An electron and a repulsive charge in a disc with a magnetic field and a flux line: local-energy bounds

In effective atomic units, H = ½(−i∇ + A)² + 1/r acts in the 2D continuum region r < 3, with ψ = 0 at r = 3. The vector potential A_φ = 0.125r + (1/3)/r describes a uniform field B = 0.25 and a line of 1/3 flux quanta at the centre. States go as e^(imφ). The wave function is regular at r = 0. Bound E, the lowest level with m = 0, from both sides. Levels are counted within that sector.

Bounds, including intermediate ones, are rounded outwards (lower ones down, upper ones up). Gaps and shortfalls come from the printed numbers.

Here ½(m/r + A_φ)² = (1/18)/r² + 1/24 + 0.0078125r², so the kinetic energy has angular momentum 1/3. Since 1/r + 1/24 + 0.0078125r² ≥ 57/128, and the lowest level without it is at least 0.468, E ≥ 0.9133.

Put r = 3x and write the radial function as r^(1/3) f(x). On 0 < x < 1,
  Hf = [−192x f″ − 320f′ + (1152 + 144x + 243x³)f]/(3456x).
The boundary condition is f(1) = 0. If f > 0 inside, E lies between the extremes of the local energy e = Hf/f (Barta). For e to stay finite, f needs f′(0) = (18/5)f(0) (the cusp) and f″(1) = −(5/3)f′(1).

For f = a₀ + a₁x + a₂x² + a₃x³ that means 18a₀ − 5a₁ = 0, a₀ + a₁ + a₂ + a₃ = 0 and 5a₁ + 16a₂ + 33a₃ = 0, so f = 85 + 306x − 669x² + 278x³ = (1 − x)(85 + 391x − 278x²). Then e = (349936 − 87984x − 6459x² + 31671x³ − 22518x⁴)/(97920 + 450432x − 320256x²), which is least near x = 0.82 and greatest at x = 0, so 1.11 ≤ E ≤ 3.58.

Degree 4 allows:
  f = (1 − x)(10 + 46x + 39x² − 53x³) = 10 + 36x − 7x² − 92x³ + 53x⁴,
  f′ = 36 − 14x − 276x² + 212x³,
  f″ = −14 − 552x + 636x²,
  3456x·Hf = 50080x + 191424x² − 294514x³ + 56556x⁴ + 5931x⁵ − 22356x⁶ + 12879x⁷,
  e = (50080 + 241504x − 53010x² + 3546x³ + 9477x⁴ − 12879x⁵)/(34560 + 158976x + 134784x² − 183168x³).
Expand both polynomials in x^j(1 − x)^(5 − j):
j | numerator | denominator | ratio
0 | 50080 | 34560 | 1.449
1 | 491904 | 331776 | 1.483
2 | 1413806 | 1116288 | 1.267
3 | 1794340 | 1520640 | 1.180
4 | 1073955 | 846720 | 1.268
5 | 238718 | 145152 | 1.645
The denominators are positive, so f has no other zero and e is a weighted mean of the ratios. Rows 3 and 5, rounded outwards, prove 1.179 ≤ E ≤ 1.645.

Degree 8 does better:
  f = (1 − x)(35 + 161x + 154x² − 112x³ − 181x⁴ + 5x⁵ + 128x⁶ − 46x⁷) = 35 + 126x − 7x² − 266x³ − 69x⁴ + 186x⁵ + 123x⁶ − 174x⁷ + 46x⁸,
  f′ = 126 − 14x − 798x² − 276x³ + 930x⁴ + 738x⁵ − 1218x⁶ + 368x⁷,
  f″ = −14 − 1596x − 828x² + 3720x³ + 3690x⁴ − 7308x⁵ + 2576x⁶,
  3456x·Hf = 157360x + 571872x² − 51639x³ − 1099014x⁴ − 742005x⁵ + 1896738x⁶ − 811855x⁷ + 73134x⁸ + 36513x⁹ − 42282x¹⁰ + 11178x¹¹,
  e = (157360 + 729232x + 677593x² − 421421x³ − 1163426x⁴ + 733312x⁵ − 78543x⁶ − 5409x⁷ + 31104x⁸ − 11178x⁹)/(120960 + 556416x + 532224x² − 387072x³ − 625536x⁴ + 17280x⁵ + 442368x⁶ − 158976x⁷).
Expand both polynomials in x^j(1 − x)^(9 − j):
j | numerator | denominator | ratio
0 | 157360 | 120960 | 1.30093
1 | 2145472 | 1645056 | 1.30419
2 | 12176409 | 9338112 | 1.30395
3 | 37958466 | 29078784 | 1.30537
4 | 71201853 | 54628992 | 1.30337
5 | 83184222 | 63901440 | 1.30176
6 | 60563012 | 46462464 | 1.30348
7 | 26516168 | 20321280 | 1.30485
8 | 6365496 | 4893696 | 1.30075
9 | 648624 | 497664 | 1.30334
Rows 8 and 3 prove 1.30075 ≤ E ≤ 1.30537. Subdivision sharpens that to 1.30092 ≤ E ≤ 1.30404, with e least at x = 0.

The next level in the sector is Δ ≈ 1.83 higher. Polynomials fitted to flatten e about a numerical solution's energy, checked exactly, give:
degree | lower | upper | gap/Δ | seconds
5 | 1.20 | 1.43 | 0.13 | 0.008
7 | 1.2997 | 1.3074 | 0.0042 | 0.01
9 | 1.30323 | 1.30341 | 9.8e-5 | 0.01
11 | 1.3033194 | 1.3033223 | 1.6e-6 | 0.02
14 | 1.3033208191 | 1.3033208206 | 8.2e-10 | 0.03

At E ≈ 1.3033 the eigenfunction's series begins 1 + 3.6x − 0.208x² − 7.55x³ − 2.10x⁴ + 5.76x⁵, and f/35 begins 1 + 3.6x − 0.2x² − 7.6x³ − 1.97x⁴ + 5.31x⁵. The printed f of degree 8 has ⟨r⟩ ≈ 1.661, against 1.661 for the eigenfunction (both uncertified). Its bounds are 0.0017 Δ apart, while its mean energy is only 2.5e-8 Δ above E (from unrounded values). The comparison bound falls short of the best upper bound by 0.21 Δ (potential's minimum).

Local-energy bounds on the same level with ∂ψ/∂r = −σψ at r = 3:
σ | lower | upper
0 | 0.6296 | 0.6297
0.3 | 0.7584 | 0.7585
3 | 1.1352 | 1.1353
∞ (ψ = 0) | 1.3033 | 1.3034